The order of the low levels of Li₂He⁶⁺ (line, R = 1.5 bohr)

Two electrons move in the continuum around fixed nuclei: Li(1), Li(2) and He lie on a line in that order, with spacing R, where R = 1.5. In atomic units Ĥ = h₁ + h₂ + 1/r₁₂, with h = −∇²/2 − 3/r_Li(1) − 3/r_Li(2) − 2/r_He. Energies omit the nuclear repulsion, 6/1.5 + 9/1.5 + 6/3 = 12. The point group is C∞v, of whose rotations about the z axis only multiples of 45° are used to sort the states. Levels are numbered 1¹Σ⁺, 2¹Σ⁺, … in each sector. How much of their order can be proved?

Bounds are rounded outwards (lower ones down, upper ones up). Gaps come from the printed numbers.

The states of h below −2.02 are counted by the eigenvalues above 1 of its Birman–Schwinger kernel. Expanding that in 1518 Sturmians, with a bound on the rest, shows that eigenvalue number 18 is at most 0.98, so there are only 17: 7×σ + 4×π + δ. Gaussian orbitals |i⟩ approximate those, and 5×σ + 3×π + δ more allow for correlation. Bounds on their residuals prove h ≥ Σ eᵢ|i⟩⟨i| − 2.02(1 − P), where P projects on all 30. These are the main ones used below, with their radius about the centre of charge, their mean inverse distance from each kind of centre (which shows where they sit) and their e:

orbital | √⟨r²⟩ | ⟨1/r_Li(1)⟩ | ⟨1/r_Li(2)⟩ | ⟨1/r_He⟩ | e
1σ | 0.719 | 0.94 | 2.69 | 0.62 | −7.927
2σ | 1.32 | 2.73 | 1.05 | 0.40 | −7.074
3σ | 1.67 | 0.41 | 0.84 | 1.99 | −4.985
1π | 1.36 | 0.69 | 0.93 | 0.52 | −3.948
4σ | 1.5 | 0.99 | 1.06 | 0.50 | −3.513

Without repulsion a configuration has its bare energy, the sum of its e. A state with an electron outside P is only known to lie above −7.927 − 2.02 = −9.947, a ceiling on every bound from these orbitals. Bazley's projection restores part of the repulsion: by Cauchy–Schwarz, 1/r₁₂ is at least the operator that is (Q r₁₂ Q)⁻¹ on a set Q of configurations and 0 elsewhere, so that replacement lowers every level. Here Q holds all 900 products, and the true Ĥ in the same space gives upper bounds (23 s). Each gap is relative to the level's distance below the one-electron ion at −7.923.

level | leading configuration (uncertified) | its bare energy | lower | upper | gap
1¹Σ⁺ | (1σ)² 70% | −7.927 − 7.927 = −15.854 | −14.658 | −14.606 | 0.78%
1³Σ⁺ | 1σ 2σ over 99% | −7.927 − 7.074 = −15.001 | −14.329 | −14.316 | 0.20%
2¹Σ⁺ | 1σ 2σ 67% | −7.927 − 7.074 = −15.001 | −13.791 | −13.656 | 2.4%
3¹Σ⁺ | (2σ)² 86% | −7.074 − 7.074 = −14.148 | −12.690 | −12.542 | 3.2%
2³Σ⁺ | 1σ 3σ 96% | −7.927 − 4.985 = −12.912 | −12.288 | −12.271 | 0.39%
4¹Σ⁺ | 1σ 3σ 89% | −7.927 − 4.985 = −12.912 | −12.214 | −12.168 | 1.1%
3³Σ⁺ | 2σ 3σ 96% | −7.074 − 4.985 = −12.059 | −11.611 | −11.599 | 0.33%
5¹Σ⁺ | 2σ 3σ 91% | −7.074 − 4.985 = −12.059 | −11.566 | −11.537 | 0.80%
1³Π | 1σ 1π 97% | −7.927 − 3.948 = −11.875 | −11.136 | −11.118 | 0.56%
1¹Π | 1σ 1π 95% | −7.927 − 3.948 = −11.875 | −11.047 | −11.012 | 1.1%
4³Σ⁺ | 1σ 4σ 92% | −7.927 − 3.513 = −11.440 | −10.716 | −10.684 | 1.2%

The same calculation puts every other level at −10.613 or above, so exactly 5·1 + 1·2 + 4·3 + 1·6 = 25 states lie lower, counting each level's spin and spatial degeneracy. The proved order is 1¹Σ⁺ < 1³Σ⁺ < 2¹Σ⁺ < 3¹Σ⁺ < 2³Σ⁺ < 4¹Σ⁺ < 3³Σ⁺ < 5¹Σ⁺ < 1³Π < 1¹Π < 4³Σ⁺.

Separate Temple–Lehmann bounds with correlated Gaussians narrow 1¹Σ⁺ to [−14.609888, −14.609666], 1³Σ⁺ to [−14.3166467, −14.3165994] and 1³Π to [−11.12237, −11.12048].

Where one configuration makes up at least half of both a triplet and a singlet of the same symmetry, the best of these enclosures test Hund's rule. The means are those of the pure configuration in each spin:

configuration | levels | ⟨r₁₂⟩ | ⟨1/r₁₂⟩ | singlet − triplet | lower level
1σ 2σ | 1³Σ⁺, 2¹Σ⁺ | 1.59, 1.18 | 0.687, 1.26 | [0.5255994, 0.6606467] | triplet
1σ 3σ | 2³Σ⁺, 4¹Σ⁺ | 1.73, 1.66 | 0.670, 0.786 | [0.057, 0.120] | triplet
2σ 3σ | 3³Σ⁺, 5¹Σ⁺ | 2.63, 2.56 | 0.445, 0.495 | [0.033, 0.074] | triplet
1σ 1π | 1³Π, 1¹Π | 1.49, 1.36 | 0.792, 0.951 | [0.07348, 0.11037] | triplet